Solvable potentials from below for a quadratic-plus-quartic potential in three dimensions

(a) A particle in three dimensions has H = −∇² + V with V = 2r⁴ + 2r² (ħ²/2m = 1). E₀ < E₁ < … are its levels with angular momentum ℓ = 3. Bound the first levels from below, each by its own solvable potential, and enclose the spacing E₁ − E₀.
(b) As in (a), with V = 2r⁴ + 9r².

Bounds are rounded outwards (lower ones down, upper ones up). Percentages and bounds on E₁ − E₀ come from the rounded numbers as printed.

(a) Writing ψ = r³Yf(r), with Y a spherical harmonic, makes f a radial function in 9 dimensions, with ∇²f = f″ + 8f′/r and weight r⁸.

By the min–max principle, V ≥ V₀ + C everywhere puts each level at least C above the matching level of V₀. The best V₀ can differ for each n.

Level n = 0. The harmonic potential V₀ = 9r² has levels eₙ = 3(4n + 9). Since
  V − V₀ + 49/8 = 2r⁴ − 7r² + 49/8 = 2(r² − 7/4)² ≥ 0
min–max gives E₀ ≥ 27 − 49/8 = 167/8.

Level n = 1. With the same comparison to V₀ = 9r², min–max gives E₁ ≥ 39 − 49/8 = 263/8.

Level n = 2. The harmonic potential V₀ = 49r²/4 has levels eₙ = (7/2)(4n + 9). Since
  V − V₀ + 79/6 = 2r⁴ − 41r²/4 + 79/6 = 2(r² − 41/16)² + 13/384 ≥ 0
min–max gives E₂ ≥ 119/2 − 79/6 = 139/3.

Upper bounds. The eigenvalues of H on any two-dimensional subspace, its Ritz values, lie above E₀ and E₁ in turn. Take φ = √r·e^(−7r²/4) and the orthogonal χ = (r² − 10/7)φ. Matrix elements are taken as (g, Hh) = ∫(g′h′ + Vgh). Averaging over the normalized φ², ⟨rⁿ⁺²⟩/⟨rⁿ⟩ = (n + 10)/7, so ⟨1/r²⟩ = 7/8, ⟨r²⟩ = 10/7, ⟨r⁴⟩ = 120/49, ⟨r⁶⟩ = 240/49 and ⟨r⁸⟩ = 3840/343. Then
  (φ, Hφ) = ⟨2r⁴ + 57r²/4 − 7/2 + 1/(4r²)⟩ = 240/49 + 285/14 − 7/2 + 7/32 = 34455/1568
  (φ, Hχ) = ⟨2r⁶ + 319r⁴/28 − 216r²/7 + 25/4 − 5/(14r²)⟩ = 480/49 + 9570/343 − 2160/49 + 25/4 − 5/16 = −2455/5488
  (χ, Hχ) = ⟨2r⁸ + 239r⁶/28 − 5305r⁴/98 + 12805r²/196 − 75/7 + 25/(49r²)⟩ = 7680/343 + 14340/343 − 318300/2401 + 64025/686 − 75/7 + 25/56 = 282195/19208
  ‖χ‖² = ⟨r⁴ − 20r²/7 + 100/49⟩ = 120/49 − 200/49 + 100/49 = 20/49
The Ritz values solve (E − 34455/1568)(E − 56439/1568) = 1205405/2458624, so E₀ ≤ 45447/1568 − √((687/98)² + 1205405/2458624) < 22.0 and E₁ ≤ 45447/1568 + √((687/98)² + 1205405/2458624) < 36.1.

So 20.8 ≤ E₀ ≤ 22.0 and 32.8 ≤ E₁ ≤ 36.1, which gives 10.8 ≤ E₁ − E₀ ≤ 15.3. Numerically (not certified) the levels are 21.92, 35.92 and 51.17, so the lower bounds 20.8, 32.8 and 46.3 miss by 8.0%, 22% and 35% of the first spacing.

(b) Level n = 0. The harmonic potential V₀ = 121r²/9 has levels eₙ = (11/3)(4n + 9). Since
  V − V₀ + 200/81 = 2r⁴ − 40r²/9 + 200/81 = 2(r² − 10/9)² ≥ 0
min–max gives E₀ ≥ 33 − 200/81 = 2473/81.

Level n = 1. The harmonic potential V₀ = 16r² has levels eₙ = 4(4n + 9). Since
  V − V₀ + 49/8 = 2r⁴ − 7r² + 49/8 = 2(r² − 7/4)² ≥ 0
min–max gives E₁ ≥ 52 − 49/8 = 367/8.

Level n = 2. With the same comparison to V₀ = 16r², min–max gives E₂ ≥ 68 − 49/8 = 495/8.

Upper bounds. Take φ = √r·e^(−9r²/4) and the orthogonal χ = (r² − 10/9)φ. Averaging over the normalized φ², ⟨rⁿ⁺²⟩/⟨rⁿ⟩ = (n + 10)/9, so ⟨1/r²⟩ = 9/8, ⟨r²⟩ = 10/9, ⟨r⁴⟩ = 40/27, ⟨r⁶⟩ = 560/243 and ⟨r⁸⟩ = 8960/2187. Then
  (φ, Hφ) = ⟨2r⁴ + 117r²/4 − 9/2 + 1/(4r²)⟩ = 80/27 + 65/2 − 9/2 + 9/32 = 26995/864
  (φ, Hχ) = ⟨2r⁶ + 973r⁴/36 − 46r² + 25/4 − 5/(18r²)⟩ = 1120/243 + 9730/243 − 460/9 + 25/4 − 5/16 = −2035/3888
  (χ, Hχ) = ⟨2r⁸ + 893r⁶/36 − 13775r⁴/162 + 2605r²/36 − 25/3 + 25/(81r²)⟩ = 17920/2187 + 125020/2187 − 275500/2187 + 13025/162 − 25/3 + 25/72 = 206495/17496
  ‖χ‖² = ⟨r⁴ − 20r²/9 + 100/81⟩ = 40/27 − 200/81 + 100/81 = 20/81
The Ritz values solve (E − 26995/864)(E − 41299/864) = 828245/746496, so E₀ ≤ 34147/864 − √((149/18)² + 828245/746496) < 31.18 and E₁ ≤ 34147/864 + √((149/18)² + 828245/746496) < 47.87.

So 30.53 ≤ E₀ ≤ 31.18 and 45.87 ≤ E₁ ≤ 47.87, which gives 14.69 ≤ E₁ − E₀ ≤ 17.34. Numerically (not certified) the levels are 31.157, 47.788 and 65.473, so the lower bounds 30.53, 45.87 and 61.87 miss by 3.8%, 12% and 22% of the first spacing.